Delsarte–Yudin bounds for 61 pure states on ℂP⁶ with the logarithmic repulsion −ln r

N = 61 pure states of a system with 7 levels act as classical particles. Unit vectors x and y have the distance r = √(1 − |⟨x,y⟩|²). The energy E sums −ln r over all 1830 pairs, and E₀ is its minimum.

Bounds are rounded outwards (lower ones down, upper ones up). Gaps come from the printed bounds, and shares of the gap are rounded so that they add up.

With t = |⟨x,y⟩|², a pair has f(t) = −½ ln(1 − t). The zonal polynomials of ℂP⁶ are P₁ = (7t − 1)/6, P₂ = (36t² − 16t + 1)/21, P₃ = (165t³ − 135t² + 27t − 1)/56, P₄ = (715t⁴ − 880t³ + 330t² − 40t + 1)/126, … By the addition theorem, each structure factor S_k = 1 + (2/61) Σ_pairs P_k(t) is a sum of squares. For h = Σ c_k P_k,
E = 1860.5 c₀ − 30.5 h(1) + Σ_pairs (f − h) + 30.5 Σ_(k≥1) c_k S_k,
so E₀ ≥ 1860.5 c₀ − 30.5 h(1) if h ≤ f and c₁, c₂, … ≥ 0.

Where should h touch f? The uniform moments are ⟨t^j⟩ = 1/7, 1/28, 1/84, … If S₁ to S_m vanished, a particle's 60 partners would have Σ t^j = 61⟨t^j⟩ − 1 = 54/7, 33/28, −23/84, … up to j = m. Rule m, the Gauss or Radau quadrature for these sums, puts w partners at each root t of a polynomial. As f's derivatives are nonnegative, its Hermite interpolant there is an h ≤ f. Each has c_k ≥ 0, and proves E₀ ≥ 30.5 Σ w f. The last column is the rule's own 1 + Σ w P_(m+1)(t), which no real configuration can make negative. All entries are calculated from the unrounded t and w.
m | polynomial | t (w) | f(t) | lower bound | S_(m+1)
1 | 70t − 9 | 0.129 (60) | 0.06881 | 125.92 | −0.32
2 | t(72t − 11) | 0 (9.51), 0.153 (50.49) | 0, 0.08290 | 127.664 | 1.3
At m = 3, 144t² + 328t − 45 has a root outside (0, 1). Rule 2 has S₄ = 1.0, S₅ = 0.91, S₆ = 1.1, S₇ = 0.97, S₈ = 1.0, and nothing negative up to k = 14, so by duality those degrees add nothing.

For an explicit h of degree 2, round the nodes to 0, 0.15, 0.15 (doubled where h is tangent). Calculated unrounded and shown to 6 decimals, f's divided differences are
order 0: 0, 0.081259, 0.081259
order 1: 0.54173, 0.588235
order 2: 0.310037
h = 0.54173t + 0.310037t(t − 0.15)
= 0.495224t + 0.310037t²
= 0.081819 + 0.542587 P₁ + 0.180855 P₂.
Here f − h = t(t − 0.15)² f⁽³⁾(ξ)/6 ≥ 0, h(1) = 0.805261 and E₀ ≥ 127.66.

The best of 659 numerical descents has, numerically, 61 inequivalent sites, with t from 0.001 to 0.258. Its verified energy gives 127.664 ≤ E₀ ≤ 127.799. Random positions average 152.50, so the correlation energy (the amount that the upper bound saves) is 24.70. Relative to the correlation energy, the gap is 7.6% at degree 1 and 0.55% at 2.

Of the remaining gap of 0.135, Σ (f − h) supplies 86.6% (all shares are uncertified, and from unrounded values). Here the trial's pairs are assigned to the relaxed optimum's nearest shell in t:
r | partners, relaxed | partners, trial | share of gap
0.920 | 50.5 | 48 | 60.4%
1.000 | 9.51 | 12 | 26.2%
The S_k supply 13.4%. Forbidding P_k at degree 2 adds the last column to the relative gap. A 0 means zero within the solvers' tolerance.
k | c_k | relaxed S_k | trial S_k | share of gap | loss
1 | 0.543 | 0 | 5.6×10⁻⁶ | 0.1% | 517%
2 | 0.182 | 0 | 0.0032 | 13.3% | 7.0%

No slack term can exceed the gap, so a ground state has every r ≥ 0.5 (by interval bounds on the last f − h; the trial's least is 0.862) and S₁ ≤ 0.135/(30.5c₁) ≤ 0.0082.